Weighted clusters for a compass–Heisenberg-type model on the bilayer triangular lattice, K = (1, 1), J = 0.1

Spins 1/2 with Pauli matrices σ = (X, Y, Z) sit on the infinite bilayer triangular lattice. Its 2D cell has two sites (A1, A2), and A1(1,0) is A1 shifted by (1,0) cells. Each cell's seven bonds form two symmetry classes:
class 1, K₁ = 1: x-bonds A1–A1(1,0), A1–A1(0,1), A1–A1(1,−1), A2–A2(1,0), A2–A2(0,1), A2–A2(1,−1) (in a layer, making separate nets)
class 2, K₂ = 1: y-bond A1–A2 (rungs, making dimers)
H = Σ K σᵞᵢσᵞⱼ + J Σ σᵢ·σⱼ counts each bond once, with J = 0.1. Here γ is the bond's own axis. Bound the ground-state energy per site, e.

Bounds are rounded outwards (lower ones down, upper ones up). Unless stated otherwise, gaps and percentages come from the printed numbers.

Let k₁, k₂ be the means of ⟨σᵞσᵞ⟩ over each class and c₁, c₂ those of ⟨σ·σ⟩ over each class. Then e = 3k₁ + 0.5 k₂ + 0.3 c₁ + 0.05 c₂. One bond is diagonal in Bell states, with levels −1.3, −0.9, 1.1, 1.1. Term by term, e ≥ −(7/2) × 1.3 = −4.5500.

Any state bounds e from above. These repeat a unit along the given cell vectors, perhaps with commuting or disjoint gates on top, so that interval arithmetic can evaluate them on the infinite lattice.
optimized unit | repeated by | e ≤
six unentangled spins | (1,1) (1,−2) | −1.3282
six spins with 21 commuting gates exp(−iθSᶻSᶻ), one a bond, in local axes | (1,1) (1,−2) | −1.3923
one 16-site and one 2-site cluster | (3,0) (0,3) | −1.4043
one 16-site and one 2-site cluster joined by four 4-site gates | (3,0) (0,3) | −1.4078

For Anderson's cluster bound, spread one cell's total couplings, 6 for k₁, 1 for k₂, 0.6 for c₁ and 0.1 for c₂, over the matching terms in a cluster, to make an operator W. Averaged over its symmetry copies, ⟨W⟩ = 2e in the ground state, so e ≥ λ/2 for its lowest eigenvalue λ. The weights can be tuned, and other terms added with weights that cancel over equivalent places, since neither changes that average. These are six of 42 clusters tried with tuned weights, each the best trade-off of bound and simplicity in its size range, except II, picked as a weaker contrast:
I, a class-1 bond with three of its ten neighbours: A1, A1(1,0), A2, A1(0,1), A1(1,−1)
II, a class-1 triangle with three of its twelve neighbours: A1, A1(1,0), A1(0,1), A2, A2(1,0), A2(0,1)
III, A1 with six of its seven neighbours: A1, A1(−1,0), A1(0,−1), A1(−1,1), A1(0,1), A1(1,−1), A2
IV, a class-1 triangle with six of its twelve neighbours: A1, A1(1,0), A1(0,1), A1(1,1), A1(1,−1), A1(−1,1), A2, A2(1,0), A2(0,1)
V, a class-1 triangle with eight of its twelve neighbours: A1, A1(1,0), A1(0,1), A1(−1,1), A2(1,0), A2, A2(0,1), A1(1,1), A1(1,−1), A1(2,0), A1(2,−1)
VI, a class-1 bond with its ten neighbours and two further sites: A1, A1(1,0), A1(0,1), A1(1,−1), A2, A2(1,0), A2(0,1), A2(1,−1), A1(−1,0), A1(2,0), A1(0,−1), A1(1,1), A1(−1,1), A1(2,−1)

The table has certified lower bounds on e, with the number of free weights in brackets. The gap is from a row's best bound to the best trial state's energy, relative to that energy's magnitude, 1.4078.
cluster | sites | bonds by class | equal weights | tuned weights | added pair terms | added four-site terms | gap | seconds
I | 5 | 5+1 | −2.3033 | −1.6707 (4) | −1.6519 (11) | −1.6111 (20) | 14% | 0.1
II | 6 | 6+3 | −1.7104 | none free | none free | none free | 21% | 0.1
III | 7 | 9+1 | −2.2466 | −1.6136 (8) | −1.6072 (28) | not run | 14% | 0.3
IV | 9 | 12+3 | −1.5683 | −1.5290 (4) | −1.5270 (11) | −1.5175 (122) | 7.8% | 19
V | 11 | 17+3 | −1.7914 | −1.5139 (20) | −1.4923 (79) | not run | 6.0% | 10
VI | 14 | 24+4 | −1.8828 | −1.4950 (16) | −1.4776 (77) | not run | 5.0% | 64
On VI, tuned weights close 82% of the gap from −1.8828 and added pair terms 3.7%. The 5 sites of I beat the 6 of II by 0.0993.

Number the sites of IV from 1 to 9. Each row's terms share its weight evenly.
for | terms | equal weight | mean in a ground state of that W | tuned weight
k₁ | 1–2, 1–3, 2–3 | 1.5 | −0.052 | 2.4
k₁ | 1–5, 1–6, 2–4, 2–5, 3–4, 3–6 | 3 | −0.455 | 2.6
k₁ | 7–8, 7–9, 8–9 | 1.5 | −0.317 | 1
k₂ | 1–7, 2–8, 3–9 | 1 | −0.585 | 1
c₁ | 1–2, 1–3, 2–3 | 0.15 | −0.210 | 0.3
c₁ | 1–5, 1–6, 2–4, 2–5, 3–4, 3–6 | 0.3 | −1.027 | 0.3
c₁ | 7–8, 7–9, 8–9 | 0.15 | −0.891 | 0
c₂ | 1–7, 2–8, 3–9 | 0.1 | −1.580 | 0.1
Equal weights let k₁ be −0.455 on 1–5 but −0.052 on the equivalent 1–2. Tuning gives these two terms the weights 0.43 and 0.80, and both means become −0.316 in a mixture of the tuned W's lowest states. With these rounded weights, interval Cholesky factorization proves W ≥ −3.0586, so e ≥ −1.5293. The table's −1.5290 comes from a separate certificate, with the weights tuned to seven decimals.

That optimum still tells apart operators that the lattice makes equivalent. Added terms equalize the sets (a), (b) and (c) in turn, each the best of up to four tried, using four of the seven further free weights.
set | added terms | mean just before its turn | weight
(a) | Z₁Z₈, Z₁Z₉, Z₂Z₇, Z₂Z₉, Z₃Z₇, Z₃Z₈ | 0.049 | 0.09
(a) | Z₄Z₈, Z₄Z₉, Z₅Z₇, Z₅Z₈, Z₆Z₇, Z₆Z₉ | 0.015 | −0.09
(b) | Y₁Y₂, Y₁Y₃, Y₂Y₃ | −0.188 | −0.01
(b) | Y₁Y₅, Y₂Y₄, Y₃Y₄, Y₂Y₅, Y₁Y₆, Y₃Y₆ | −0.185 | 0.38
(b) | Y₇Y₈, Y₇Y₉, Y₈Y₉ | −0.196 | −0.37
(c) | Y₁Y₈, Y₁Y₉, Y₂Y₇, Y₂Y₉, Y₃Y₇, Y₃Y₈ | 0.131 | −0.15
(c) | Y₄Y₈, Y₄Y₉, Y₅Y₇, Y₅Y₈, Y₆Y₇, Y₆Y₉ | 0.156 | 0.15
The eight earlier weights are now 2.63, 2.92, 0.45, 1, 0.29, 0.14, 0.17, 0.1. With this rounding, W ≥ −3.0542, so e ≥ −1.5271, a gain of 0.0022. With unrounded weights, the three steps bring 22%, 26% and 52% of the gain. The table's −1.5270 comes from a separate certificate, with all eleven free weights tuned to seven decimals.

The best lower bound is the table's entry for VI with added pair terms, whose certificate isn't printed. So −1.4776 ≤ e ≤ −1.4078, which is 0.0796 to 0.1494 below the unentangled state's −1.3282. Diagonalizing 16 sites with periods (3,−2) (1,2) gives an uncertified −1.2696, which the upper bound rules out for the infinite lattice.
uncertified mean | optimum of cluster VI | best trial state | difference × coefficient in e
k₁ | −0.3152 | −0.3178 | −0.0078
k₂ | −0.5551 | −0.4794 | 0.0379
c₁ | −0.5215 | −0.3936 | 0.0384
c₂ | −1.9567 | −1.9311 | 0.0013
The last column adds up to 0.0698, which is cluster VI's gap.

Retuning cluster V, without added terms, at other values of J gives these bounds, beside its uncertified means:
J | e ≥ | k₁ | k₂ | c₁ | c₂
−0.5 | −2.2137 | −0.16 | −0.54 | 0.94 | 0.15
−0.3 | −1.6824 | −0.20 | −0.73 | 0.82 | −0.24
−0.1 | −1.3066 | −0.29 | −0.62 | 0.33 | 0.39
0.3 | −2.0804 | −0.30 | −0.58 | −0.68 | −1.77
0.5 | −2.6740 | −0.29 | −0.58 | −0.72 | −1.70
0.9 | −3.8850 | −0.28 | −0.58 | −0.74 | −1.65
Used as a trial state at another J, the original ground state has energy e + (3c₁ + 0.5 c₂)(J − 0.1), which can't be below that row's bound. Since e ≤ −1.4078, J = 0.9 gives 3c₁ + 0.5 c₂ ≥ (−3.8850 + 1.4078)/0.8 ≥ −3.097 and J = −0.1 gives 3c₁ + 0.5 c₂ ≤ (−1.3066 + 1.4078)/(−0.2) ≤ −0.506.